Rabi model: which of two sectors lies lower

A doublet (σz = ±1, σ₊ = σ₋† = |↑⟩⟨↓|) couples to an untruncated oscillator a. In units of a's quantum,
H = a†a + 2.5σz + 1.5(a + a†)(σ₊ + σ₋).
E₁ is the lowest energy among the states that H connects to |0,↓⟩ (no quanta), and E₂ the same for |0,↑⟩. Enclose E₂ − E₁.

Bounds, which may include a small safety margin, are rounded outwards (lower ones down, upper ones up), and pivots are rounded down. Gaps come from the printed numbers.

First sector. aσ₊ annihilates |0,↓⟩, and a†σ₊ and a†σ₋ alternately generate |0,↓⟩, |1,↑⟩, |2,↓⟩, |3,↑⟩, |4,↓⟩, …. In this chain d(n) = ⟨n|H|n⟩ and β(n) = ⟨n−1|H|n⟩², counting sites from 0.
|2j,↓⟩: d(2j) = 2j − 2.5, β(2j) = 2.25(2j).
|2j+1,↑⟩: d(2j+1) = (2j+1) + 2.5 = 2j + 3.5, β(2j+1) = 2.25(2j+1).
Thus d = −2.5, 3.5, −0.5, 5.5, 1.5, 7.5, 3.5, 9.5, … and β = 0, 2.25, 4.5, 6.75, 9, 11.25, 13.5, 15.75, ….

Second sector. aσ₋ annihilates |0,↑⟩, and a†σ₋ and a†σ₊ alternately generate |0,↑⟩, |1,↓⟩, |2,↑⟩, |3,↓⟩, |4,↑⟩, ….
|2j,↑⟩: d(2j) = 2j + 2.5, β(2j) = 2.25(2j).
|2j+1,↓⟩: d(2j+1) = (2j+1) − 2.5 = 2j − 1.5, β(2j+1) = 2.25(2j+1).
Thus d = 2.5, −1.5, 4.5, 0.5, 6.5, 2.5, 8.5, 4.5, … and β = 0, 2.25, 4.5, 6.75, 9, 11.25, 13.5, 15.75, ….

In the first sector, ψ = (50, −21, 30, −13, 12, −5, 3, −1) has Σψ² = 4189 and Σdψ² = −6250 + 1543.5 − 450 + 929.5 + 216 + 187.5 + 31.5 + 9.5 = −3782.5, and the links subtract 2(1050√2.25 + 630√4.5 + 390√6.75 + 156√9 + 60√11.25 + 15√13.5 + 3√15.75) ≥ 9321.8, so ⟨H⟩ ≤ (−3782.5 − 9321.8)/4189 ≤ −3.128. For any weight q > 0, a link can lower the energy by at most qψ(n)² + (β/q)ψ(n−1)², by a completed square. So H ≥ diag R, with R(n) = d(n) − q(n) − β(n+1)/q(n+1) and q(0) = 0. In the second sector, q(2j) = 0.9(2j) and q(2j+1) = 0.5(2j+1) give
R(2j) = 2j + 2.5 − 0.9(2j) − 4.5 = 0.2j − 2,
R(2j+1) = 2j − 1.5 − 0.5(2j+1) − 2.5 = j − 4.5.
Beyond site 8, R(n) ≥ R(10) = −1 ≥ x = −2.97, so there the pivots of H − x, eliminated inwards by p(n) = d(n) − x − β(n+1)/p(n+1), are at least q(n). From q(9) = 4.5, rounding down:
p(8): 13.47 − 20.25/4.5 → 8.97
p(7): 7.47 − 18/8.97 → 5.463
p(6): 11.47 − 15.75/5.463 → 8.586
p(5): 5.47 − 13.5/8.586 → 3.897
p(4): 9.47 − 11.25/3.897 → 6.583
p(3): 3.47 − 9/6.583 → 2.102
p(2): 7.47 − 6.75/2.102 → 4.258
p(1): 1.47 − 4.5/4.258 → 0.413
p(0): 5.47 − 2.25/0.413 → 0.022
All are positive, so E₂ ≥ −2.97 > −3.128 ≥ E₁.

Conversely, for E₂, ψ = (14, −50, 25, −31, 14, −12, 5, −3, 1) has Σψ² = 4657 and Σdψ² = 490 − 3750 + 2812.5 + 480.5 + 1274 + 360 + 212.5 + 40.5 + 10.5 = 1930.5, and the links subtract 2(700√2.25 + 1250√4.5 + 775√6.75 + 434√9 + 168√11.25 + 60√13.5 + 15√15.75 + 3√18) ≥ 15746.7, so ⟨H⟩ ≤ (1930.5 − 15746.7)/4657 ≤ −2.966. For E₁, q(2j) = 0.625(2j) and q(2j+1) = 0.9(2j+1) give
R(2j) = 2j − 2.5 − 0.625(2j) − 2.5 = 0.75j − 5,
R(2j+1) = 2j + 3.5 − 0.9(2j+1) − 3.6 = 0.2j − 1.
Beyond site 7, R(n) ≥ R(8) = −2 ≥ x = −3.132, and from q(8) = 5:
p(7): 12.632 − 18/5 → 9.032
p(6): 6.632 − 15.75/9.032 → 4.888
p(5): 10.632 − 13.5/4.888 → 7.87
p(4): 4.632 − 11.25/7.87 → 3.202
p(3): 8.632 − 9/3.202 → 5.821
p(2): 2.632 − 6.75/5.821 → 1.472
p(1): 6.632 − 4.5/1.472 → 3.574
p(0): 0.632 − 2.25/3.574 → 0.002
Hence 0.158 ≤ E₂ − E₁ ≤ −2.966 + 3.132 = 0.166.

With more digits, and the two gaps' sum relative to the splitting of about 0.162:
last site kept | E₁ | E₂ | both gaps/splitting | decided | time
1 | [−4.25, −2.85] | [−4.33, −1.99] | 23 | no | 7 ms
3 | [−3.50, −3.05] | [−3.39, −2.78] | 6.5 | no | 6 ms
5 | [−3.138, −3.118] | [−3.015, −2.938] | 0.60 | yes | 6 ms
8 | [−3.12990, −3.12943] | [−2.9688, −2.9669] | 0.015 | yes | 8 ms
11 | [−3.1296942, −3.1296908] | [−2.967744, −2.967733] | 8.9e-5 | yes | 7 ms
So 0.161946 ≤ E₂ − E₁ ≤ 0.161962 from the last row, against 1 without the coupling. The last row's upper states have ⟨a†a⟩ ≈ 0.872 and ⟨σz⟩ ≈ −0.692, against ⟨a†a⟩ ≈ 1.80 and ⟨σz⟩ ≈ −0.555 (uncertified).

With the couplings scaled by λ:
λ | E₂ − E₁
0.25 | [0.941, 0.942]
0.5 | [0.768, 0.769]
0.75 | [0.487, 0.488]
1 | [0.161, 0.162]
1.25 | [0.0146, 0.0147]
1.5 | [0.000551, 0.000552]
2 | [0.000000152, 0.000000154]